How a Zeeman field on Si polarizes the rest of HSiO⁺

HSiO⁺ is linear, in the order H–Si–O along z. It has Si–H = 1.49 Å and Si–O = 1.50 Å. Ĥ is the Coulomb Hamiltonian of 10 electrons (12 more are frozen) in 9 orbitals: 5σ² 6σ² 7σ² 2π⁴ of Hartree–Fock (RHF) in cc-pVDZ, and the 4 virtual combinations closest to the STO-3G space. Its rounded integrals define a finite-basis problem, not the continuum one. Energies are in Eh, with totals counted from E(RHF) = −363.997 Eh. The Fock levels are 5σ −1.556 (79% on O), 6σ −0.973 (54% on Si), 7σ −0.820 (71% on O), 2π −0.755 (80% on O), 8σ −0.122 (46% on Si), 3π −0.119 (81% on Si) and 9σ 0.460 (62% on Si). Percentages are uncertified weights of orbitals on atoms and, below, of vectors in excitations i → a of the RHF determinant (only the largest are listed).

ψ is the lowest of 1436 ¹A₁ states (in C₂v), with energy E₀. Let O_b be the valence spin S_z on atom b, in Löwdin-orthogonalized projections of the valence STO-3G functions. Adding −εO_a to Ĥ, where a is Si, changes ⟨O_b⟩ by εR_b to first order. Bound R_b, first when b is O. Bounds are rounded outwards. Widths are taken from the printed bounds; other table entries, intermediate steps and diagnostics use unrounded values.

As an exception, the self-response's ratio to the uncoupled one comes from the printed numbers. Its range is rounded outwards.

R_b = 2⟨f|K⁻¹|g⟩, where K = Ĥ − E₀, and f and g are O_aψ and O_bψ, both triplets. An untimed diagonalization, then verified, supplies ψ and the gap in K ⪰ Δ for each symmetry in which f has a part:
symmetry | states | lowest state | Δ | f consists of | ‖f‖ | ‖g‖ | ⟨f, g⟩
³A₁ | 1880 | 88% 2π → 3π | 0.217 | 42% 2π → 3π and 22% 6σ → 8σ | 0.7214 | 0.6122 | −0.3711

For any x and y, with residuals r = f − Kx and s = g − Ky, J = ⟨f, y⟩ + ⟨x, s⟩ is off by ⟨r|K⁻¹|s⟩. As ‖2K⁻¹ − 1/Δ‖ ≤ 1/Δ, R_b lies in 2J + (⟨r, s⟩ ± ‖r‖‖s‖)/Δ (Barnsley–Robinson). With x = y = 0 this is (−0.3711 ± 0.7214×0.6122)/0.217 ≈ [−3.75, 0.33]. Taking x = f/ω, with f's mean excitation energy ω = 0.430, and y likewise, gives −1.7944 + (−0.3465 ± 0.6053×0.6198)/0.217 ≈ [−5.13, −1.66]. Later rows make J stationary in larger spaces: the span of O_cψ over all atoms c, or excitations of the determinant. Widths are relative to the uncertified R_b = −2.79.
x and y | dimension | ms | 2J | centre shift | ± | R_b | relative width | R_a
x = y = 0 | 0 | 8 | 0 | −1.71 | 2.035 | [−3.75, 0.33] | 146% | [0.00, 4.80]
x ∝ f, y ∝ g | 1 | 15 | −1.794 | −1.597 | 1.729 | [−5.13, −1.66] | 124% | [2.41, 5.80]
span of all O_cψ | 2 | 13 | −1.796 | −1.665 | 1.776 | [−5.24, −1.68] | 128% | [2.42, 5.99]
singles | 8 | 34 | −1.834 | −2.77 | 3.123 | [−7.73, −1.48] | 224% | [2.34, 9.25]
up to doubles | 73 | 28 | −2.188 | −1.836 | 2.184 | [−6.21, −1.83] | 157% | [2.72, 7.91]
up to triples | 373 | 30 | −2.678 | −0.639 | 0.717 | [−4.04, −2.59] | 52% | [3.40, 4.99]
up to quadruples | 972 | 59 | −2.778 | −0.094 | 0.118 | [−2.99, −2.75] | 8.6% | [3.51, 3.83]
up to quintuples | 1568 | 130 | −2.7908 | −0.0129 | 0.0188 | [−2.823, −2.784] | 1.4% | [3.538, 3.597]

For all atoms, beside the uncertified sum over uncoupled RHF orbitals:
b | bonds from Si | ⟨f, g⟩ | uncoupled | x ∝ f, y ∝ g | span of all O_cψ | up to quintuples | first of all the trial spaces to fix the sign
Si | 0 | 0.5205 | 0.913 | [2.41, 5.80] | [2.42, 5.99] | [3.538, 3.597] | x ∝ f, y ∝ g
H | 1 | −0.1493 | −0.239 | [−1.40, −0.17] | [−1.38, −0.11] | [−0.785, −0.742] | x ∝ f, y ∝ g
O | 1 | −0.3711 | −0.674 | [−5.13, −1.66] | [−5.24, −1.68] | [−2.823, −2.784] | x ∝ f, y ∝ g

The signs provably alternate with the number of bonds. By the best bounds on R_a, the self-response is 3.87 to 3.94 times the uncoupled one.